A ground-state bootstrap for a spin-½ chain with XX, YY and ZZ terms

Each site n ∈ ℤ has a spin ½, with Pauli matrices Xₙ, Yₙ, Zₙ, and

H = Σₙ [XₙXₙ₊₁ − 0.75 YₙYₙ₊₁ + 0.5 ZₙZₙ₊₁].

Without a trial state, bound ⟨XₙXₙ₊₁⟩ and the energy per site, e, in every translation-invariant ground state.

Bounds are rounded outwards (lower ones down, upper ones up). Widths and percentages come from the printed bounds.

A ground state is stationary and no local operator A can lower its energy, so ⟨[H, A]⟩ = 0 and ⟨A†[H, A]⟩ ≥ 0. Here

[H, Xₙ] = 2i(0.75Yₙ₋₁Zₙ + 0.5Zₙ₋₁Yₙ + 0.5YₙZₙ₊₁ + 0.75ZₙYₙ₊₁),
[H, Yₙ] = 2i(Xₙ₋₁Zₙ − 0.5Zₙ₋₁Xₙ − 0.5XₙZₙ₊₁ + ZₙXₙ₊₁),
[H, Zₙ] = 2i(−Xₙ₋₁Yₙ − 0.75Yₙ₋₁Xₙ − 0.75XₙYₙ₊₁ − YₙXₙ₊₁).

A semidefinite program over locally translation-invariant density matrices on three spins gives only ⟨XₙXₙ₊₁⟩ ≤ 1. Each line adds one equation, or the real part of one inequality, rescaled and with its strings translated to the origin. It was picked for its gain and brevity, from up to 12 violated ones tried at that step. Its value at the previous optimum and the program's new bound follow. Any last steps that gained almost nothing are left out.
- A = 3Y₁ − iZ₁X₂: ⟨40X₁X₂ − 9Y₁Y₂ + 20Z₁Z₂ + 12X₁X₃⟩ ≤ −12 (was 52.00), and now ⟨XₙXₙ₊₁⟩ ≤ 0.310.
- A = Y₁ + Y₂: ⟨X₁X₂⟩ ≤ 0 (was 0.31), and now ⟨XₙXₙ₊₁⟩ ≤ 0.001.

Starting afresh from e ≤ 1.519:
- A = Y₁ − iZ₁X₂: ⟨8X₁X₂ − 5Y₁Y₂ + 4Z₁Z₂ + 4X₁X₃⟩ ≤ −4 (was 13.46), and now e ≤ 0.007.
- A = Y₁Z₂ − Z₁Y₂: ⟨8X₁X₂ − 4Y₁Y₂ + Z₁Z₂ − 8X₁X₃⟩ ≤ 0 (was 8.12), and now e ≤ −0.330.
- A = X₁ − X₂: ⟨4Y₁Y₂ − Z₁Z₂⟩ ≥ 0 (was −1.39), and now e ≤ −0.333.
No short condition was found that clearly improves ⟨XₙXₙ₊₁⟩ ≥ −1.

The state may be averaged over complex conjugation and over the Pauli strings that commute with H, which settles many equations. With the remaining ones that fit the window (for single strings A within it), and the inequalities of all A on k adjacent spins, the bounds are as follows. Widths are those of e, relative to the estimate |e| ≈ 1.01997 from the trial state below.

spins | k | equations | ⟨XₙXₙ₊₁⟩ | e | width / |e| | time
3 | 2 | 0 | −0.997 to 0.001 | −1.047 to −0.416 | 62% | 0.09 s
4 | 3 | 6 | −0.986 to −0.277 | −1.047 to −0.631 | 41% | 0.2 s
5 | 4 | 18 | −0.978 to −0.380 | −1.0252 to −0.759 | 26% | 4 s
6 | 4 | 96 | −0.973 to −0.463 | −1.0252 to −0.822 | 20% | 8 s

A matrix-product state of bond dimension 16 has ⟨XₙXₙ₊₁⟩ = −0.9670 and proves e ≤ −1.01997. On six spins:

conditions | ⟨XₙXₙ₊₁⟩
equations only | −0.980 to 0.897
equations, k = 1 | −0.980 to 0.252
equations, k = 2 | −0.980 to 0.001
equations, k = 3 | −0.973 to −0.411
equations, k = 4 | −0.973 to −0.463
e ≤ −1.01997 only | −0.986 to −0.875
equations, k = 4, e ≤ −1.01997 | −0.970 to −0.927

The interval from commutators, of width 0.510, is 4.6 times wider than the one from the trial energy, of width 0.111. On six spins positivity alone gives e ≥ −1.0252, and commutators add nothing to these digits. Without a trial state, the best bounds are −0.973 ≤ ⟨XₙXₙ₊₁⟩ ≤ −0.463 and −1.0252 ≤ e ≤ −0.822. They come from the first table's row for six spins. The programs' certificates are not printed.